The vertical singlet–triplet gap of PSe⁺, by partitioning

PSe⁺ has a bond of 1.96 Å, with z pointing from P to Se. Ĥ is the Coulomb Hamiltonian of 10 electrons (38 more are frozen) in 8 orbitals: 10σ² 11σ² 12σ² 5π⁴ of Hartree–Fock (RHF) in cc-pVTZ, and the 3 virtual combinations closest to the STO-3G space. Its rounded integrals define a finite-basis problem, not the continuum one. Energies are in mEh, with totals counted from E(RHF) = −2740.349 Eh. The Fock levels are 10σ −1248 (64% on Se), 11σ −936 (56% on P), 12σ −705 (54% on P), 5π −662 (66% on Se), 6π −199 (66% on P) and 13σ 104 (55% on P). Percentages are uncertified weights of orbitals on atoms and, below, of vectors in excitations i → a of the RHF determinant (only the largest are listed). The active orbitals are then relaxed to minimize the mean energy of the two states below (CASSCF), and keep their names.

Bound G = E(triplet) − E(singlet) between the lowest states of each spin in these orbitals (labels in C₂v), from growing sets of perturbatively selected configurations. Bounds are rounded outwards. Widths are taken from the printed bounds; other table entries, intermediate steps and diagnostics use unrounded values.

As an exception, the bounds on G come from the printed bounds on the two energies. The Ritz bound U is rounded up.

Each set starts from the heaviest configuration in its spin's lowest state, as found by an untimed diagonalization. The kept configurations give a Ritz bound U, with residual r. Replacing Ĥ's block among the others by anything smaller gives a lower bound, as a small Schur complement. Two choices are a flat floor q, and a scaled diagonal U + κ(D − U), with D each configuration's mean energy. The best q and κ are found from that whole block, and proved by Cholesky factorizations. For small r, the scaled bound is usually about U − e₂/κ, where e₂ = Σr²/(D − U) is the second-order correction.

The singlet (328 ¹A₁ states) starts from RHF's occupations. Its largest second-order terms are 91.5 (5π² → 6π²), 40.1 (12σ 5π → 6π 13σ) and 8.04 (11σ² → 6π²). With a residual norm of 314.65 and q = 87, the flat bound is 44.77 − √(42.23² + 314.65²) ≈ −272.8.
kept | ms | U | ‖r‖ | q | flat bound | e₂ | κ | scaled bound | state that limits κ
1 | 50 | 2.6 | 315 | 87 | −272.8 | 164 | 0.25 | −239.1 | 90% 5π → 6π
4 | 43 | −39.4 | 238 | 90 | −227.3 | 67.1 | 0.34 | −176.5 | 88% 5π → 6π
12 | 40 | −71.0 | 178 | 156 | −198.4 | 27.0 | 0.47 | −134.3 | 63% 5π → 6π
33 | 50 | −88.1 | 100 | 298 | −116.8 | 7.29 | 0.62 | −100.4 | 20% 12σ → 13σ
73 | 49 | −93.1 | 61.9 | 561 | −99.7 | 2.21 | 0.71 | −96.5 | 18% 10σ 5π² → 6π² 13σ
148 | 90 | −94.84 | 27.9 | 807 | −95.79 | 0.380 | 0.74 | −95.39 | 20% 10σ 12σ 5π² → 6π⁴
With 73 kept, the scaled bound is 1.3 under the uncertified −95.227, and the flat one 4.5.

The triplet (360 ³A₁ states) starts from 5π → 6π. Left outside is a state that is 93% 5π → 6π, too low for a useful κ. With a residual norm of 230.56 and q = 32, the flat bound is 59.74 − √(27.74² + 230.56²) ≈ −172.5.
kept | ms | U | ‖r‖ | q | flat bound | e₂ | κ | scaled bound | state that limits κ
1 | 27 | 87.5 | 231 | 32 | −172.5 | – | – | – | 93% 5π → 6π
12 | 53 | 48.3 | 174 | 206 | −71.6 | 32.9 | 0.49 | −16.9 | 92% 5π² → 6π²
13 | 56 | 41.1 | 166 | 206 | −62.1 | 26.3 | 0.50 | −7.1 | 92% 5π² → 6π²
35 | 52 | 31.4 | 139 | 209 | −47.9 | 17.0 | 0.52 | −0.1 | 93% 5π² → 6π²
79 | 61 | 17.8 | 64.6 | 216 | −9.8 | 3.15 | 0.58 | 12.0 | 96% 5π² → 6π²
164 | 120 | 15.4 | 36.5 | 686 | 13.2 | 0.752 | 0.74 | 14.3 | 29% 10σ 12σ → 6π²
With 79 kept, the scaled bound is 2.6 under the uncertified 14.583, and the flat one 24. Plain U − e₂ is no bound: with 12 kept it gives 15.4, above that 14.583. Ignoring the signs outside the kept 79, as Gershgorin's discs do, would cut κ from 0.58 to 0.06.

Factorizations show that no other symmetry of either spin in this space falls below its bound. Row by row, with the better lower bound, G lies in [−175.1, 326.6], [22.5, 224.8], [63.9, 175.4], [88.0, 131.8], [105.1, 114.3] and [109.14, 110.79]. The last is [2.969, 3.015] eV, with a width of 1.5% of the uncertified |G| = 109.8 mEh. In this space the singlet is lower, as row 2 is the first to show.

Varying P–Se, with new orbitals and about 45% kept:
P–Se | singlet | energy | triplet | energy | G
1.70 Å | ¹A₁, 93% RHF's occupations | [−10.63, −10.38] | ³A₁, 95% 5π → 6π | [165.71, 166.21] | [176.09, 176.84]
1.96 Å | ¹A₁, 89% RHF's occupations | [−95.39, −94.84] | ³A₁, 93% 5π → 6π | [14.3, 15.4] | [109.14, 110.79]
2.30 Å | ¹A₁, 77% RHF's occupations | [−65.5, −64.4] | ³A₁, 85% 5π → 6π | [−13.9, −11.9] | [50.5, 53.6]
2.60 Å | ¹A₁, 55% RHF's occupations | [−17.8, −15.5] | ³A₁, 68% 5π → 6π | [4.7, 7.0] | [20.2, 24.8]
3.10 Å | ¹A₁, 38% 12σ 5π² → 6π² 13σ | [33.6, 36.4] | ³A₁, 44% 12σ 5π² → 6π² 13σ | [40.1, 41.6] | [3.7, 8.0]

So G falls at each step from 1.70 Å to 3.10 Å.